LiH₂⁴⁺ as an isosceles triangle with an apex of 40°, lowest π state: a lower bound from the local energy, built term by term

An electron moves around these fixed nuclei, with positions (x, y, z) in bohr:
  1: charge 3 at (−0.08, 0, 0)
  2: charge 1 at (1.05, 0.41, 0)
  3: charge 1 at (1.05, −0.41, 0)
E is the lowest level that is odd in z. In atomic units, without the constant repulsion between the nuclei, H = −∇²/2 + V, where V is the sum over the nuclei of −(charge)/(distance from the nucleus). The lowest such state is χ = z times a positive function, as it has no nodes beyond those that its symmetry forces. Since ∇²χ = 0, ∇²(χf) = χΔf, where Δf = ∇²f + 2∇χ·∇f/χ.
A variational calculation with many Gaussians gives E ≈ −2.4190 (computed). The task is to prove a lower bound without a basis set.

Terms that are alike share a coefficient, and are written as sums:
  Σ is over all the nuclei
  Σ_A is over nucleus 1
  Σ_B is over nuclei 2 and 3
  Σ_K is over the pair (2, 3), 0.82 apart
  Σ_L is over the pairs (1, 2) and (1, 3), 1.2 apart
Inside a sum, a is the electron's distance from the first nucleus and b from the second. So |∇a| = 1 and Δa = 4/a, and c = ∇a·∇b is the cosine of the angle between the directions to the two nuclei. Also r² = x² + y² + z².

The local energy of φ = χ exp(−S) is
  W = Hφ/φ = V + ΔS/2 − |∇S|²/2.
For any state ψ of this symmetry, integration by parts gives ⟨ψ|H − W|ψ⟩ = ∫|∇ψ − ψ∇φ/φ|²/2 ≥ 0, so E ≥ inf W (Barta's inequality). Here S must be finite inside the region. It may have cusps, but no kink across a surface, which would add a delta function to W. W is concave in the coefficients of S, so optimizing them is a convex problem with one constraint for each configuration, and only a few constraints are active. Adding a multiple of f to S changes W at the rate Δf/2 − ∇S·∇f. It can raise the best bound by at most its coefficient times the sum of these rates, weighted by the active constraints' Lagrange multipliers. Limits are for ε → 0⁺. Where W diverges, the constraint is that its leading coefficient is not negative, and the rates are those of that coefficient. The rates use the printed coefficients. Multipliers and optimized values are only computed. The multipliers add up to 1, apart from those where W diverges, and negligible ones are left out. “Proved” means that W ≥ the bound was verified for all configurations by interval arithmetic on boxes, with 1/r as a coordinate far away, and with each pole bounded through its coefficient. Proved bounds are rounded down, and the gaps and their percentages come from the bounds and E as printed.

Start with S = α Σ_A(a) + β Σ_B(a), a product of orbitals on all the nuclei. W's poles at the nuclei must not be negative, so α ≥ 3/2 and β ≥ 1/2. But far away all the ∇a are parallel, so |∇S|² tends to at least 25/4, and the best bound is only −25/8. S needs each cusp only near its own nucleus.

Each new term comes from a scan of simple ones, with additive constants sized from the variational calculation. Every candidate in turn is added, with all the coefficients roughly optimized, and one is picked by how close its bound comes to the computed E, with a penalty for a long formula. The other candidates shown are sampled afterwards, favouring those that gain, but leaving out any that beat it or nearly tie. Pairs of the candidates shown are tried too, though some may be skipped. A pair is kept only if it looks clearly better than those tried that include the term picked and have no tiny coefficient. The search also tries dropping a term that it added earlier. These tries are reported only when they are adopted.

Round 1. About 170 candidates are tried for a term γf, including these:
  f = ln(Σ(1/(5 + a²))), for which, with m for the sum, ∇m = Σ((−2a/(5 + a²)²)∇a), Δm = Σ(8a²/(5 + a²)³ − 10/(5 + a²)²) and Δf = Δm/m − |∇m|²/m².
  f = (x³ − 3xy²)/(1 + r²)², Δf = −44x³/(1 + r²)³ + 132xy²/(1 + r²)³ + 24r²x³/(1 + r²)⁴ − 72r²xy²/(1 + r²)⁴.
  f = ln(5 Σ_A(exp(−0.8a)) + Σ_B(exp(−0.8a))).
  f = y²/√(3 + r²), Δf = −9y²/((3 + r²)√(3 + r²)) + 3r²y²/((3 + r²)²√(3 + r²)) + 2/√(3 + r²).
  f = Σ_B(ln(0.3 + a)), Δf = Σ_B(4/(a(0.3 + a)) − 1/(0.3 + a)²).
  f = Σ_L((a − b)⁴), Δf = Σ_L(16(a − b)³/a − 16(a − b)³/b + 24(1 − c)(a − b)²).
With all the coefficients optimized again:
  f | best γ | bound
  ln(Σ(1/(5 + a²))) | no gain (meaning under about 1% of what is left to gain)
  (x³ − 3xy²)/(1 + r²)² | no gain
  ln(5 Σ_A(exp(−0.8a)) + Σ_B(exp(−0.8a))) | −1.9 | −2.47
  y²/√(3 + r²) | no gain
  Σ_B(ln(0.3 + a)) | 0.025 | −2.93
  Σ_L((a − b)⁴) | −0.032 | −2.57
Keep ln(5 Σ_A(exp(−0.8a)) + Σ_B(exp(−0.8a))), so that S = α Σ_A(a) + β Σ_B(a) + γ ln(5 Σ_A(exp(−0.8a)) + Σ_B(exp(−0.8a))).
With γ = −1.8, β = 0.154 and α = 0.31, E ≥ −2.47 is proved, which leaves a gap of 0.051 to the computed E.
At the optimum, the active constraints are:
  (1) (0.7, 0, 1.1), 1.2 from nuclei 2 and 3: multiplier 0.8
  (2) (−0.75, 0, 0), 0.67 from nucleus 1: multiplier 0.2

Round 2. About 160 candidates are tried for a term δf, including these:
  f = z²/(0.3 + r²)², Δf = 6/(0.3 + r²)² − 36z²/(0.3 + r²)³ + 24r²z²/(0.3 + r²)⁴.
  f = 1/Σ(a), for which, with m for the sum, ∇m = Σ((1)∇a), Δm = Σ(4/a) and Δf = 2|∇m|²/m³ − Δm/m².
  f = Σ_L(1/(a² + b²)), Δf = Σ_L(−20/(a² + b²)² + 8a²/(a² + b²)³ + 8b²/(a² + b²)³ + 16abc/(a² + b²)³).
  f = z²/(3 + r²), Δf = 6/(3 + r²) − 18z²/(3 + r²)² + 8r²z²/(3 + r²)³.
  f = Σ_K(ab/(3 + a + b)), Δf = Σ_K(4a/(b(3 + a + b)) + 4b/(a(3 + a + b)) + 2c/(3 + a + b) − 2a(3 + c)/(3 + a + b)² − 2b(3 + c)/(3 + a + b)² + 4ab(1 + c)/(3 + a + b)³).
  f = Σ_K(ab/(0.3 + a + b)), Δf = Σ_K(4a/(b(0.3 + a + b)) + 4b/(a(0.3 + a + b)) + 2c/(0.3 + a + b) − 2a(3 + c)/(0.3 + a + b)² − 2b(3 + c)/(0.3 + a + b)² + 4ab(1 + c)/(0.3 + a + b)³).
  f = Σ_L(ln(a + b)), Δf = Σ_L(4/(a(a + b)) + 4/(b(a + b)) − 2(1 + c)/(a + b)²).
With all the coefficients optimized again:
  f | rates at (1), (2) | weighted sum | best δ | bound
  z²/(0.3 + r²)² | 0.0013, 4.0 | 0.80 | 0.0046 | −2.464
  1/Σ(a) | 0.11, 0.15 | 0.12 | 0.13 | −2.453
  Σ_L(1/(a² + b²)) | 0.80, 0.89 | 0.82 | 0.013 | −2.457
  z²/(3 + r²) | −0.34, 0.84 | −0.10 | −0.012 | −2.466
  Σ_K(ab/(3 + a + b)) | 0.107, −0.343 | 0.017 | 0.42 | −2.463
  Σ_K(ab/(0.3 + a + b)) | 0.074, −0.46 | −0.033 | −0.088 | −2.465
  Σ_L(ln(a + b)) | −0.49, −0.60 | −0.51 | −0.063 | −2.438
Keep Σ_L(ln(a + b)), so that S = α Σ_A(a) + β Σ_B(a) + γ ln(5 Σ_A(exp(−0.8a)) + Σ_B(exp(−0.8a))) + δ Σ_L(ln(a + b)).
With δ = −0.06, γ = −1.85, β = 0.173 and α = 0.317, E ≥ −2.4385 is proved, which leaves a gap of 0.020.
At the optimum, the active constraints are:
  (1) (0.7, 0, 1.23), 1.3 from nuclei 2 and 3: multiplier 0.992
  (2) (0.5, 0, 0), 0.58 from nucleus 1: multiplier 0.008
  (3) (ε − 0.08, 0, 0), on nucleus 1: εW → 2α − 1.39γ + 3.33δ − 3 (to three digits), multiplier 0.2

Round 3. About 150 candidates are tried for a term ηf, including these:
  f = Σ_B(ln(3 + a)), Δf = Σ_B(4/(a(3 + a)) − 1/(3 + a)²).
  f = Σ_L((a − b)³), Δf = Σ_L(−12a²/b + 48a + 12b²/a − 48b − 12ac + 12bc).
  f = ln(10 Σ_A(exp(−3a)) + Σ_B(exp(−3a))).
  f = Σ_L(1/(a + b)), Δf = Σ_L(−4/(a(a + b)²) − 4/(b(a + b)²) + 4(1 + c)/(a + b)³).
  f = Σ_K(ln(a + b)), Δf = Σ_K(4/(a(a + b)) + 4/(b(a + b)) − 2(1 + c)/(a + b)²).
  f = ln(5 Σ_A(exp(−3a)) + Σ_B(exp(−3a))).
One more from the sample is left out, because its weighted sum of rates is unreliable.
With all the coefficients optimized again:
  f | rates at (1), (2), (3) | weighted sum | best η | bound
  Σ_B(ln(3 + a)) | −0.063, 1.8, 0 | −0.048 | −0.058 | −2.4357
  Σ_L((a − b)³) | 0.47, −2.4, 17 | 3.8 | 0.0026 | −2.4288
  ln(10 Σ_A(exp(−3a)) + Σ_B(exp(−3a))) | 1.55, −6.50, −5.97 | 0.29 | 0.020 | −2.4320
  Σ_L(1/(a + b)) | 0.41, −7.4, −2.8 | −0.21 | −0.049 | −2.4303
  Σ_K(ln(a + b)) | −0.27, 4.5, 0 | −0.23 | −0.0069 | −2.4365
  ln(5 Σ_A(exp(−3a)) + Σ_B(exp(−3a))) | 1.6, −5.7, −5.9 | 0.36 | 0.018 | −2.4311
Keep Σ_L((a − b)³), so that S = α Σ_A(a) + β Σ_B(a) + γ ln(5 Σ_A(exp(−0.8a)) + Σ_B(exp(−0.8a))) + δ Σ_L(ln(a + b)) + η Σ_L((a − b)³).
With η = 0.0026, δ = −0.06, γ = −1.683, β = 0.1886 and α = 0.4113, E ≥ −2.429 is proved, which leaves a gap of 0.010.
At the optimum, the active constraints are:
  (1) (0.8, 0, 1.2), 1.3 from nuclei 2 and 3: multiplier 0.64
  (2) (−0.35, 0, 0.95), 0.99 from nucleus 1: multiplier 0.26
  (3) (2.1, 0, 0), 1.1 from nuclei 2 and 3: multiplier 0.06
  (4) (0.15, 0, 0), 0.23 from nucleus 1: multiplier 0.04

Round 4. About 150 candidates are tried for a term ζf, including these:
  f = √(0.3 + r²), Δf = 5/√(0.3 + r²) − r²/((0.3 + r²)√(0.3 + r²)).
  f = Σ_L(1/(a + b)).
  f = ln(Σ(1/(2 + a)²)), for which, with m for the sum, ∇m = Σ((−2/(2 + a)³)∇a), Δm = Σ(6/(2 + a)⁴ − 8/(a(2 + a)³)) and Δf = Δm/m − |∇m|²/m².
  f = Σ_L(ln(3 + (a − b)²)), Δf = Σ_L(8(a − b)/(a(3 + (a − b)²)) − 8(a − b)/(b(3 + (a − b)²)) + 4(1 − c)/(3 + (a − b)²) + 8(a − b)²(c − 1)/(3 + (a − b)²)²).
One more from the sample is left out, because its weighted sum of rates is unreliable.
With all the coefficients optimized again:
  f | rates at (1), (2), (3), (4) | weighted sum | best ζ | bound
  √(0.3 + r²) | −0.34, 0.14, −0.99, 4.1 | −0.077 | −0.0073 | −2.4286
  Σ_L(1/(a + b)) | 0.40, 0.44, 0.43, −14 | −0.16 | −0.043 | −2.4224
  ln(Σ(1/(2 + a)²)) | 0.18, 0.23, 0.27, −3.8 | 0.039 | 0.086 | −2.4270
  Σ_L(ln(3 + (a − b)²)) | 0.35, −0.32, −0.99, −2.7 | −0.027 | no gain
Keep Σ_L(1/(a + b)), so that S = α Σ_A(a) + β Σ_B(a) + γ ln(5 Σ_A(exp(−0.8a)) + Σ_B(exp(−0.8a))) + δ Σ_L(ln(a + b)) + η Σ_L((a − b)³) + ζ Σ_L(1/(a + b)).
With ζ = −0.044, η = 0.0023, δ = −0.109, γ = −1.7, β = 0.2 and α = 0.4248, E ≥ −2.4226 is proved, which leaves a gap of 0.0036.

In all, S = 0.4248 Σ_A(a) + 0.2 Σ_B(a) − 1.7 ln(5 Σ_A(exp(−0.8a)) + Σ_B(exp(−0.8a))) − 0.109 Σ_L(ln(a + b)) + 0.0023 Σ_L((a − b)³) − 0.044 Σ_L(1/(a + b))
gives E ≥ −2.4226. The gap is 0.15% of the binding energy, −E.